Two-sided bounds for a Dirac particle in the Gaussian well

In the continuum in three dimensions (ħ = c = 1, unit mass), the radial Dirac equations are G′ + κG/r = (1 + E − V)F and F′ − κF/r = (1 − E + V)G, with V = −1.4e^(−0.02r²). Bound the lowest level above −1 for κ = −1 (1s1/2), κ = −2 (2p3/2) and κ = 1 (2p1/2). Errors are relative to the binding energy 1 − E.

Bounds are rounded outwards (lower ones down, upper ones up). Errors come from the printed numbers.

Eliminating F shows that Q = ∫[(G′ + κG/r)²/(1 + E − V) + (1 − E + V)G²] dr vanishes on an eigenfunction. Its denominator is positive for E > −1, as V ≤ 0. Completing the square with any guess y(r) for −F/G gives Q ≥ ∫(1 + y²)(L − E)G² dr, where L = V + (1 − y² + y′ − 2κy/r)/(1 + y²). So E ≥ inf L. Since Q falls as E rises, any G with Q < 0 at a trial energy under 1 puts a level below it (Talman's minimax). Averages are taken in G². From a simple start, and with coefficients from convex optimization, each step adds the term that does best and can be rounded and proved in interval arithmetic, with near ties going to the shorter formula. A few of the others, picked by rank, are compared with it, using unrounded and uncertified optima. The tables give L at a few radii, the lower bound's error, and the time to round and prove it. Errors are measured from the middle of a validated node count's interval.

Take κ = −1 (1s1/2).
1. With y = 0.2, L = V + (0.96 + 0.4/r)/1.04 ≥ −0.18, tightest at r ≈ 1.9.
2. Adding r/√(100 + r²) removes 91% of the error. That gain would be 97% as large with r/(100 + r²) and 34% with r/(1 + r). The constant drops out. With y = 1.08r/√(100 + r²), y′ + 2y/r = 2.16(150 + r²)/(100 + r²)^(3/2) and L ≥ −0.0785, tightest at r ≈ 1.7.
A node count gives −0.0685397 < E < −0.0685396.
step | L(0.5) | L(1.3) | L(2.3) | L(3.5) | L(5) | error | time
1 | 0.30 | −0.13 | −0.17 | −0.06 | 0.15 | 10% | 10 ms
2 | −0.0764 | −0.0781 | −0.0769 | −0.0602 | −0.0081 | 0.93% | 60 ms
G = r e^(−0.61r) has ⟨V⟩ ≈ −1.21091 and ⟨0.61²/(0.962 − V)⟩ ≈ 0.17280, whose sum is below −1.038, so E ≤ −0.038 (2.9%). G = r e^(−1.36√(r² + 25)) has ⟨V⟩ ≈ −1.23514011 and ⟨(1.36r/√(25 + r²))²/(0.93153 − V)⟩ ≈ 0.16666799, whose sum is below −1.06847, so E ≤ −0.06847 (0.0065%). The Schrödinger equation gives about −0.06414, rest mass included, which these bounds exclude even without the node count.

Take κ = −2 (2p3/2).
1. With y = 0.3, L = V + (0.91 + 1.2/r)/1.09 ≥ 0.031, tightest at r ≈ 2.8.
2. Adding r/(100 + r²) removes 81% of the error. That gain would be 88% as large with e^(−0.2r). The constant drops out. With y = 11r/(100 + r²), y′ + 4y/r = 11(500 + 3r²)/(100 + r²)² and L ≥ 0.109, tightest at r ≈ 3.0.
3. Adding r/(25 + r²) removes 69% of the error. That gain would be 94% as large with r/√(25 + r²). With y = 15.5r/(100 + r²) − 1.26r/(25 + r²), y′ + 4y/r = 15.5(500 + 3r²)/(100 + r²)² − 1.26(125 + 3r²)/(25 + r²)² and L ≥ 0.122, tightest at r ≈ 3.7.
A node count gives 0.1278085 < E < 0.1278086.
step | L(1) | L(2.1) | L(3.1) | L(4.4) | L(6) | error | time
1 | 0.564 | 0.077 | 0.035 | 0.135 | 0.337 | 11% | 10 ms
2 | 0.140 | 0.119 | 0.110 | 0.137 | 0.230 | 2.2% | 40 ms
3 | 0.1259 | 0.1280 | 0.1238 | 0.1257 | 0.1691 | 0.67% | 0.1 s
G = r² e^(−0.77r) has ⟨V⟩ ≈ −1.11281 and ⟨0.77²/(1.152 − V)⟩ ≈ 0.26441, whose sum is below −0.848, so E ≤ 0.152 (2.8%). G = r² e^(−1.43√(r² + 25)) has ⟨V⟩ ≈ −1.13488915 and ⟨(1.43r/√(25 + r²))²/(1.127902 − V)⟩ ≈ 0.26279005, whose sum is below −0.872098, so E ≤ 0.127902 (0.011%).

Take κ = 1 (2p1/2).
1. With y = −1.24/r + 0.3, y′ − 2y/r = 3.72/r² − 0.6/r and L ≥ 0.015, tightest at r ≈ 0 and 3.0.
2. Adding e^(−0.2r) removes 92% of the error. That gain would be 99.8% as large with r/(100 + r²). With y = −1/r + 0.76 − e^(−0.2r), y′ − 2y/r = 3/r² − 1.52/r + (2/r + 0.2)e^(−0.2r) and L ≥ 0.0965, tightest at r ≈ 1.6 and 3.7.
3. Adding r e^(−r) removes 80% of the error. That gain would be 79% as large with e^(−2r). With y = −1.056/r + 0.9 − 1.322e^(−0.2r) + 0.3744r e^(−r), y′ − 2y/r = 3.168/r² − 1.8/r + 0.2644(10 + r)e^(−0.2r)/r − 0.3744(1 + r)e^(−r) and L ≥ 0.1023, tightest at r ≈ 0.87, 2.3 and 4.4.
A node count gives 0.1037456 < E < 0.1037457.
step | L(0.8) | L(1.8) | L(2.9) | L(4.2) | L(6) | error | time
1 | 0.374 | 0.133 | 0.016 | 0.084 | 0.305 | 9.9% | 60 ms
2 | 0.1481 | 0.0978 | 0.0996 | 0.0993 | 0.1527 | 0.81% | 80 ms
3 | 0.1027 | 0.1035 | 0.1031 | 0.1025 | 0.1151 | 0.16% | 0.2 s
G = r² e^(−0.77r) has ⟨V⟩ ≈ −1.11281 and ⟨(3/r − 0.77)²/(1.129 − V)⟩ ≈ 0.24095, whose sum is below −0.871, so E ≤ 0.129 (2.8%). G = r² e^(−1.62√(r² + 36)) has ⟨V⟩ ≈ −1.13489072 and ⟨(3/r − 1.62r/√(36 + r²))²/(1.103763 − V)⟩ ≈ 0.23865296, whose sum is below −0.896237, so E ≤ 0.103763 (0.0019%).

Without the node counts, the best bounds above put E(−2) − E(−1) between 0.190 and 0.207, and E(1) − E(−2) between −0.0257 and −0.0182, which fixes the sign of this spin–orbit splitting.